Two atoms in a one-dimensional trap with a point barrier

Atoms A and B of masses 4 and 1 move on a continuous line, each in a harmonic trap with ħ = ω = 1, at whose centre sits a fixed point barrier C. Pairs repel by gδ(x − x′), with g(AB) = 5, g(AC) = 0.5 and g(BC) = 10. E is the lowest level of odd parity.

Bounds are rounded outwards (lower ones down, upper ones up). Gaps come from the printed numbers.

In mass-scaled coordinates this is a plane oscillator, where a pair of reduced mass μ makes a δ line of strength γ = g√μ: 5√(4/5) = 4.4721 for AB, 0.5√4 = 1.0000 for AC and 10√1 = 10.000 for BC. Each ordering fills a wedge of angle φ, with cos²φ = (4/5) × 4/4² = 1/5 (63.435°) for BAC, cos²φ = (4/5) × 1/1² = 4/5 (26.565°) for ABC and φ = 90° for ACB. Free levels are 2, 2, 4, 4, 4, 4, 6, 6, …, and hard cores on all three pairs give 1 + 180°/90.000° in ACB, so 2 ≤ E ≤ 3.

In the free states with (1, 0) and (0, 1) quanta along and across AB, √π V = 4.4721 × [[1, 0], [0, 0]] + 1.0000 × [[1/5, 2/5], [2/5, 4/5]] + 10.000 × [[4/5, −2/5], [−2/5, 1/5]] ≈ [[12.672, −3.600], [−3.600, 2.800]], with eigenvalues 1.627 and 13.845, so first order estimates 2 + 1.627/√π = 2.918.

Weinstein weakens each line by letting it act on only n Hermite modes. With G their free resolvent, each negative eigenvalue of 1/γ + G(ε) is a level lifted above ε. Take ε = 2.5 and the mode x exp(−x²/2), which leaves 1 for the motion across. On one line G = Γ(−0.25)/2Γ(0.25) = −0.67598. Between lines whose directions differ by θ, √π G = Σⱼ C(2j, j) 4⁻ʲ cos²ʲ⁻¹θ (cos²θ − 2j sin²θ)/(2j + 2 − ε):
AB and AC, θ = 63.435°: √(1/5) × [−1/0.5 − (7/10)/1.5 − (9/40)/3.5 − (23/400)/5.5 − (217/16000)/7.5 + …], so the whole series gives G = −0.64179
AB and BC, θ = 26.565°: √(4/5) × [−1/0.5 + (1/5)/1.5 − (2/25)/5.5 − (14/125)/7.5 + …], so G = −0.98723
AC and BC, θ = 180° − 90.000°: G = 0 at a right angle.
On AB, AC and BC, 1/γ + G = [[0.22361 − 0.67598, −0.64179, −0.98723], [−0.64179, 1.00000 − 0.67598, 0], [−0.98723, 0, 0.10000 − 0.67598]], with eigenvalues −1.61, −0.0040 and 0.909. Of two free levels under 2.5, none can stay, so E ≥ 2.5. At 2.55, [[−0.342, −0.600, −0.893], [−0.600, 0.435, 0], [−0.893, 0, −0.465]] lifts one of two, too few.

Rayleigh–Ritz with polynomials in each wedge's polar coordinates gives upper bounds. Gaps are relative to the shift from 2, about 0.505.
n | trial functions | lower | upper | gap | time
1 | 6 | 2.502 | 2.584 | 16% | 0.12 s
2 | 18 | 2.5044 | 2.5076 | 0.63% | 0.15 s
4 | 60 | 2.50500 | 2.50518 | 0.036% | 0.20 s
8 | 126 | 2.505119 | 2.505157 | 0.0075% | 0.33 s
16 | 270 | 2.5051469 | 2.5051551 | 0.0016% | 0.78 s
32 | 432 | 2.5051531 | 2.5051550 | 0.00038% | 2.4 s
So 2.5051531 ≤ E ≤ 2.5051550. Eight modes give 2.392 without AB (whose trial ⟨V⟩ is 0.016), 2.113 without AC (whose trial ⟨V⟩ is 0.249) and 2.258 without BC (whose trial ⟨V⟩ is 0.021).

The same methods enclose the other low levels of this symmetry.
level | free | bounds (lower at n = 8) | all cores hard
second | 2 | [3.322623, 3.322665] | 1 + 180°/63.435° ≈ 3.838 in BAC
third | 4 | [4.44668, 4.44679] | 3 + 180°/90.000° ≈ 5.000 in ACB
fourth | 4 | [4.591626, 4.591630] | 1 + 360°/90.000° ≈ 5.000 in ACB
fifth | 4 | [5.28153, 5.28171] | 3 + 180°/63.435° ≈ 5.838 in BAC
sixth | 4 | [5.696385, 5.696388] | 1 + 360°/63.435° ≈ 6.675 in BAC

Scaling all couplings:
g(AB), g(AC), g(BC) | lower at n = 16 | upper
0.5, 0.05, 1 | 2.0837006 | 2.0837008
2.5, 0.25, 5 | 2.3215853 | 2.3215881
10, 1, 20 | 2.697787 | 2.697801
50, 5, 100 | 2.9364335 | 2.9364380